A donor in a parabolic dot

The confinement has ω_x = 0.25, ω_y = 1 and ω_z = 2. In effective atomic units and without spin, H = ½p² + 0.03125x² + ½y² + 2z² − 1/r. Enclose E, the lowest level with even parity under x → −x, odd parity under y → −y and odd parity under z → −z, in the 3D continuum.

Bounds, including intermediate ones, are rounded outwards (lower ones down, upper ones up), and each ε up to which W ≥ 0 is proved is rounded down. Gaps and percentages come from the printed numbers.

Expanded, H = H₀ − 1/r with H₀ = ½p² + 0.03125x² + ½y² + 2z². Its normal modes have Ω = 0.25 along x; Ω = 1 along y, with one quantum of 1 for the odd parity; Ω = 2 along z, with one quantum of 2 for the odd parity. So its spectrum in the sector starts at E₀ = 4.625.

Dropping the harmonic terms leaves the Coulomb level n = 3, so E ≥ −1/18. Giving 0.07p² to the attraction puts its level n = 3 at −(1/18)/0.14. Then H₀ − 0.07p² starts at 4.625·√0.86 ≥ 4.2890. Together, E ≥ 3.8921. From above, the trial function r² e^(−λr) with nℓ, abs(m) = 3d, 1 has ⟨H⟩ = 0.5λ² − (1/3)λ + 15.0625/λ², and λ = 2.4 gives E ≤ 4.6951.

To prove E ≥ ε, show that H − ε has no negative eigenvalue. For a share t of the kinetic energy, write H − ε = [t(p² + λ²)/2 − 1/r] + W. The bracket is diagonal in the Sturmians, which are Coulomb functions with the common exponent λ and ⟨1/r⟩ = 1. Its entries are tλn − 1, with n = radial nodes + ℓ + 1, so only the first few are negative. If W ≥ 0, then W ≥ WP(PWP)⁻¹PW for any projector P (Aronszajn), and with P on a few Sturmians that leaves a finite matrix. For one function φ, with w = ⟨s, Wφ⟩ on each Sturmian s, the determinant changes sign, so that one negative eigenvalue is lifted, if ⟨φ, Wφ⟩ + Σw²/(tλn − 1) < 0. Sturmians left out of a table have w = 0.

Take t = 0.099, λ = 3 and ε = 3.944. Then H₀ − 0.0495p² starts at 4.625·√0.901 ≥ 4.3900. That is at least ε + tλ²/2 = 4.3895, so W ≥ 0. For the single Sturmian φ with nℓ, abs(m) = 3d, 1,
  Wφ = [8.109/r − 8.444 + 0.03125x² + ½y² + 2z²]φ.
The table has each operator's element between s and φ at λ = 1. By scaling, w is their sum with the weights −8.444/3 ≈ −2.8147, 0.03125/3³ ≈ 0.0011574, 0.5/3³ ≈ 0.018519 and 2/3³ ≈ 0.074074, plus 8.109 for s = φ.
s (nℓ, abs(m)) | overlap | x² | y² | z² | w | tλn − 1 | w²/(tλn − 1)
3d, 1 | 3 | 6 | 18 | 18 | 1.339 | −0.109 | −16.45
4d, 1 | −√6/2 | −3√6 | −9√6 | −9√6 | 1.398 | 0.188 | 10.40
5d, 1 | 0 | 6√21/7 | 18√21/7 | 18√21/7 | 1.096 | 0.485 | 2.477
5g, 3 | 0 | 15√2/2 | −15√2/2 | 0 | −0.1841 | 0.485 | 0.06988
5g, 1 | 0 | −15√14/14 | −45√14/14 | 30√14/7 | 0.9605 | 0.485 | 1.902
6d, 1 | 0 | −3√14/14 | −9√14/14 | −9√14/14 | −0.2236 | 0.782 | 0.06393
6g, 3 | 0 | −3√5/2 | 3√5/2 | 0 | 0.05823 | 0.782 | 0.0043
6g, 1 | 0 | 3√35/14 | 9√35/14 | −6√35/7 | −0.3037 | 0.782 | 0.1179
The last column and ⟨φ, Wφ⟩ = 1.339 add up to −0.076 < 0. That lifts the bracket's only negative entry, so E ≥ 3.944.

Now P takes all Sturmians with n ≤ N. The upper bound is Rayleigh–Ritz's in the same shells, with its own λ, and both are checked in interval arithmetic.
N | functions | λ | t | lower | upper | gap/binding | seconds, given λ
3 | 1 | 2.7 | 0.112 | 3.950 | 4.70 | 1.2 | 0.01
4 | 2 | 3.5 | 0.079 | 3.954 | 4.49 | 0.86 | 0.01
5 | 5 | 2.9 | 0.098 | 3.979 | 4.15 | 0.28 | 0.009
7 | 14 | 2.9 | 0.0964 | 3.989 | 4.038 | 0.079 | 0.02
9 | 30 | 4 | 0.0604 | 3.9991 | 4.015 | 0.026 | 0.02
12 | 70 | 4 | 0.0601 | 4.00306 | 4.0052 | 0.0034 | 0.03
16 | 168 | 4 | 0.06003 | 4.003674 | 4.003802 | 2.1e-4 | 0.2
22 | 440 | 4 | 0.06003 | 4.0037101 | 4.0037155 | 8.7e-6 | 1
The binding energy obeys 0.6212845 ≤ E₀ − E ≤ 0.6212899, and relative gaps use its lower end. The earlier lower bounds fall short of the best upper one by 653% (free atom), 18% (shared kinetic energy) and 9.6% (one-function projection).

Keeping only the lowest angular momenta, at N = 16 and the same λ, with t searched afresh:
max ℓ | its weight in ψ at N = 22 (uncertified) | lower | upper
2 | 0.8106 | 3.962 | 4.39
4 | 0.1569 | 3.991 | 4.084
6 | 0.0267 | 3.9999 | 4.024
8 | 0.0047 | 4.00271 | 4.0088
10 | 8.8e-4 | 4.00346 | 4.0051

At N = 16 and λ = 4, a small t leaves more Sturmians with tλn < 1, and a large t makes W ≥ 0 fail sooner:
t | 1/(tλ) | W ≥ 0 is proved up to ε = | lower
0.006 | 41.7 | 4.5631 | none found
0.02 | 12.5 | 4.4185 | 3.992
0.03 | 8.33 | 4.3150 | 4.0007
0.06003 | 4.16 | 4.0037 | 4.003674
0.12 | 2.08 | 3.3786 | 3.378

The best Ritz function's moments (uncertified), with the first trial's in brackets, are ⟨1/r⟩ ≈ 0.658 (0.800), ⟨x²⟩ ≈ 1.11 (0.347), ⟨y²⟩ ≈ 1.36 (1.04) and ⟨z²⟩ ≈ 0.726 (1.04).

Other levels, bounded the same way:
sector | level | lower | upper | level − E ≥ | ≤
even in x, even in y, even in z | 1 | 0.37221 | 0.37226 | −3.63151 | −3.63145
even in x, even in y, odd in z | 1 | 2.79707 | 2.79708 | −1.20665 | −1.20663
odd in x, even in y, even in z | 1 | 1.32099 | 1.32101 | −2.68273 | −2.68270

Varying a factor on the confining frequencies:
factor | E₀ | binding at least | at most
0.3 | 1.3875 | 0.35575 | 0.35576
0.7 | 3.2375 | 0.52563 | 0.52564
1 | 4.625 | 0.62128 | 0.62129
1.4 | 6.475 | 0.72836 | 0.72839